Quantum Max Cut on a graph with 8 vertices and 16 edges

On 8 qubits, hᵢⱼ = (1 − SWAPᵢⱼ)/2 projects on a singlet. Bound the top eigenvalue λ of Σ hᵢⱼ over the 16 edges 1–2, 1–5, 1–8, 2–3, 2–6, 3–4, 3–7, 3–8, 4–5, 4–6, 4–8, 5–6, 5–7, 6–7, 6–8, 7–8.

Bounds are rounded outwards (lower ones down, upper ones up). Percentages come from the printed bounds, and the share of λ that the matching achieves is rounded down.

Any state's score bounds λ from below. A maximum cut, {1,3,4,6,7} | {2,5,8}, misses 3–4, 3–7, 4–6, 6–7, and scores 12/2 as a product state. Singlets on the matching 1–8, 2–6, 3–7, 4–5 leave 1/4 on the other edges, and score 4 + 12/4 = 7.

From above, a star of d edges has Σh ≤ (d+1)/2, so the positive parts of 2⟨h⟩ − 1 form a fractional matching. Its dual, yᵢ + yⱼ ≥ 1 with y = 1/2 on every vertex, gives λ ≤ (16 + 4)/2 = 10.

Squares of Hermitian operators are nonnegative, and expand by h² = h and {hᵢⱼ, hᵢₖ} = (hᵢⱼ + hᵢₖ − hⱼₖ)/2. Images are under the 4 symmetries generated by (1 2)(3 5)(6 8) and (4 7).
  (10 − 4h₁₂ − 5h₁₅ − 6h₁₈)² = 100 − 42h₁₂ − 50h₁₅ − 57h₁₈ − 10h₂₅ − 12h₂₈ − 15h₅₈, weight 34, 2 images
  (9 − 4(h₃₄ + h₄₅ + h₄₆ + h₄₈))² = 81 − 32(h₃₄ + h₄₅ + h₄₆ + h₄₈) − 8(h₃₅ + h₃₆ + h₃₈ + h₅₆ + h₅₈ + h₆₈), weight 36, 2 images
  (8 − 3(h₁₅ + h₅₆) − 4(h₄₅ + h₅₇))² = 64 − 22.5(h₁₅ + h₅₆) − 28(h₄₅ + h₅₇) − 6(h₁₄ + h₁₇ + h₄₆ + h₆₇) − 4.5h₁₆ − 8h₄₇, weight 51, 2 images
  (10 − 3h₁₈ − 4(h₃₈ + h₄₈ + h₆₈ + h₇₈))² = 100 − 27h₁₈ − 34(h₃₈ + h₄₈ + h₆₈ + h₇₈) − 6(h₁₃ + h₁₄ + h₁₆ + h₁₇) − 8(h₃₄ + h₃₆ + h₃₇ + h₄₆ + h₄₇ + h₆₇), weight 33, 2 images
The weighted sum is ≥ 0, with constant 2×34×100 + 2×36×81 + 2×51×64 + 2×33×100 = 25760. Dropping non-edges, each coefficient of −h should reach 2844:
  1–2: 2×34×42 = 2856
  1–5, 2–3: 34×50 + 51×22.5 = 2847.5
  1–8, 2–6: 34×57 + 33×27 = 2829, short by 15 each
  3–4, 3–7, 4–5, 5–7: 36×32 + 51×28 + 33×8 = 2844
  3–8, 5–6: 2×36×8 + 51×22.5 + 33×34 = 2845.5
  4–6, 4–8, 6–7, 7–8: 36×32 + 51×6 + 33×8 + 33×34 = 2844
  6–8: 2×36×8 + 2×33×34 = 2820, short by 24
Since h ≤ 1, λ ≤ (25760 + 54)/2844 < 9.0767.

Diagonalization certifies 8.59334 ≤ λ ≤ 8.59335. Measured from the lower end, the stars are 16% off and these squares 5.6%. At level k of a hierarchy, a semidefinite program finds the best sum of squares of degree-k polynomials in Paulis or swaps:
  Pauli level 1 (13 moments): λ ≤ 11.8166, 38% off
  swap level 1 (88 moments): λ ≤ 8.6038, 0.12% off
  Pauli level 2 (88 moments, 0.1 s): λ ≤ 8.5949, 0.018% off
  swap level 1 plus products of two edges (219 moments, 0.4 s): λ ≤ 8.59335, <0.001% off

Uncertified ⟨h⟩ at swap level 1 (in brackets, the top eigenstate), for one edge of each symmetry class: 0.58 (0.58) on 1–2, 0.60 (0.59) on 1–5, 0.72 (0.73) on 1–8, 0.62 (0.62) on 3–4, 0.30 (0.30) on 3–8, 0.46 (0.46) on 4–6, 0.47 (0.46) on 6–8. The relaxation puts 7.506 on the 21 pairs within {1…6,8}, where a total spin ≥ 1/2 allows (7 − 1)(7 + 3)/8 = 7.5. That constraint with its symmetry images gives 8.6035, closing 3% of the gap.

Total spin 4 scores 0. For each lower total spin S, the top eigenvalue, and its bound from swap level 1 with ⟨hS²⟩ = S(S+1)⟨h⟩ imposed:
  S = 3, irrep [7,1], dimension 8 − 1 = 7: 3.5; bound 3.501
  S = 2, irrep [6,2], dimension 28 − 8 = 20: 6.019; bound 6.092
  S = 1, irrep [5,3], dimension 56 − 28 = 28: 7.751; bound 7.831
  S = 0, irrep [4,4], dimension 70 − 56 = 14: 8.593; bound 8.598
Only S = 0 has a bound reaching λ.

By the printed squares alone, the matching achieves 7/9.0767 ≥ 77.1% of λ.